When do the charges 9 and −10 bind the state (0,1,2)?

An electron in ℝ³ has H = −½Δ − 9/r_A + 10/r_B in atomic units, with A and B fixed R apart. In ξ = (r_A+r_B)/R and η = (r_B−r_A)/R, that state has axial angular momentum m = 2, no node in ξ and one node in η. We enclose the critical distance R* beyond which its energy E is negative.

Bounds are rounded outwards (lower ones down, upper ones up). Gaps and percentages come from the printed bounds, and the last table's shares are rounded down.

Far apart it is A's n = 4 parabolic state with n₁ = 0 and n₂ = 1, and E ≈ −81/32 + 10/R + 20/(3R²), whose first two terms cancel at R = 320/81. By scaling, a level once bound stays so as R grows. At zero energy, 2r_Ar_B·H splits into X = −∂(ξ²−1)∂ + 4/(ξ²−1) + Rξ and Y = −∂(1−η²)∂ + 4/(1−η²) − 19Rη. The state is bound exactly when X's lowest eigenvalue α and Y's second β have α + β < 0.
Put κ² = 2R and x = κ(ξ−1). Expand in Laguerre functions, f = x e^(−x/2) Σ cₖLₖ⁽²⁾(x), whose squared norms go as the binomials C(k+2,2). X is the diagonal κ(2k+3) + κ²/2 + ¼, plus D†D with D = x d/dx + ½, minus 2κ/(x+2κ). D†D is a sum of squares, Σ ¼C(k+2,2)[k·cₖ₋₁ − (k+3)cₖ₊₁]². The last term is −1 plus more squares, since f²x/(x+2κ) is the minimum of (f−d)² + xd²/(2κ) over a second series d with coefficients dₖ. On series Σ (2l+1)uₗPₗ⁽²⁾(η) of associated Legendre functions, Y has the form Σ C(l+2,4)[(2l+1)(l²+l−19R)uₗ² + 19R(l+3)(uₗ−uₗ₊₁)²]. Dropping squares lowers every eigenvalue, setting coefficients to zero raises it, and the negative pivots of Gaussian elimination count a form's negative eigenvalues. Forms are shown rounded, but their pivots come from the exact ones.

Take κ = 2.65, so R = 3.51125, and drop the squares that reach k ≥ 3 or l ≥ 11. X − 11 leaves a tail ≥ 15.6 and
−0.2888c₀² + 15.03c₁² + 61.87c₂² + 0.25(3c₁)² + 0.75(c₀ − 4c₂)² + (c₀ − d₀)² + 3(c₁ − d₁)² + 6(c₂ − d₂)² + 0.5660(d₀ − d₁)² + 2.264(d₁ − d₂)²,
with the pivots 1.57 (d₀), 0.823 (c₀), 5.47 (d₁), 18.6 (c₁), 7.24 (d₂), 62.6 (c₂), so α ≥ 11. Y + 11 leaves a tail ≥ 76.2 and this matrix:
l | diagonal | to l+1 | pivot
2 | 85 | −333.6 | 85.0
3 | 805 | −2001 | −504
4 | 4185 | −7005 | 12132
5 | 15785 | −18680 | 11740
6 | 48230 | −42030 | 18509
7 | 126630 | −84059 | 31191
8 | 296310 | −154109 | 69769
9 | 633270 | −264186 | 292867
10 | 828492 | – | 590177
With one negative pivot, β ≥ −11, so R* ≥ 3.51125.

Take κ = 2.7, so R = 3.645, and zero the coefficients with k ≥ 3 or l ≥ 11. X − 12.1 leaves the form
−1.105c₀² + 12.89c₁² + 58.17c₂² + 0.25(3c₁)² + 0.75(c₀ − 4c₂)² + 1.5(2c₁)² + 2.5(3c₂)² + (c₀ − d₀)² + 3(c₁ − d₁)² + 6(c₂ − d₂)² + 0.5556(d₀ − d₁)² + 2.222(d₁ − d₂)² + 5.556d₂²,
with the pivots 1.56 (d₀), 0.00214 (c₀), −53.9 (d₁), 24.3 (c₁), 13.9 (d₂), 486 (c₂), so α < 12.1. Y + 12.1 leaves this matrix:
l | diagonal | to l+1 | pivot
2 | 90.5 | −346.3 | 90.5
3 | 843.5 | −2078 | −481
4 | 4334 | −7272 | 13300
5 | 16209 | −19391 | 12233
6 | 49231 | −43631 | 18491
7 | 128709 | −87261 | 25761
8 | 300237 | −159979 | 4655
9 | 640167 | −274250 | −4.86×10⁶
10 | 1.269×10⁶ | – | 1.28×10⁶
With 2 negative pivots, β < −12.1, so R* < 3.645.

With R tuned, longer cuts close in on R*:
Laguerre terms | Legendre terms | R* ≥ | R* < | gap/R* | time
2 | 3 | 1.97 | none | – | 10 ms
2 | 5 | 2.67 | 4.32 | 46% | 10 ms
2 | 7 | 3.41 | 3.65 | 6.7% | 20 ms
3 | 9 | 3.6037 | 3.6099 | 0.17% | 10 ms
4 | 11 | 3.6059 | 3.6096 | 0.10% | 20 ms
6 | 11 | 3.60883 | 3.60901 | 0.0050% | 30 ms
9 | 11 | 3.6089735 | 3.6089783 | 0.00013% | 50 ms
13 | 13 | 3.60897758 | 3.60897761 | 8.3×10⁻⁷% | 80 ms
The estimate 320/81 was 9.5% too large.

Past 3.61, separation at E < 0 encloses the energy:
R | E | share of −81/32, at least | large-R series
4 | [−0.135, −0.134] | 5.2% | 0.385
4.7 | [−0.394, −0.393] | 15% | −0.102
5.8 | [−0.746, −0.745] | 29% | −0.609
7.2 | [−1.08, −1.07] | 42% | −1.01
11 | [−1.59, −1.58] | 62% | −1.57
18 | [−1.96, −1.95] | 77% | −1.96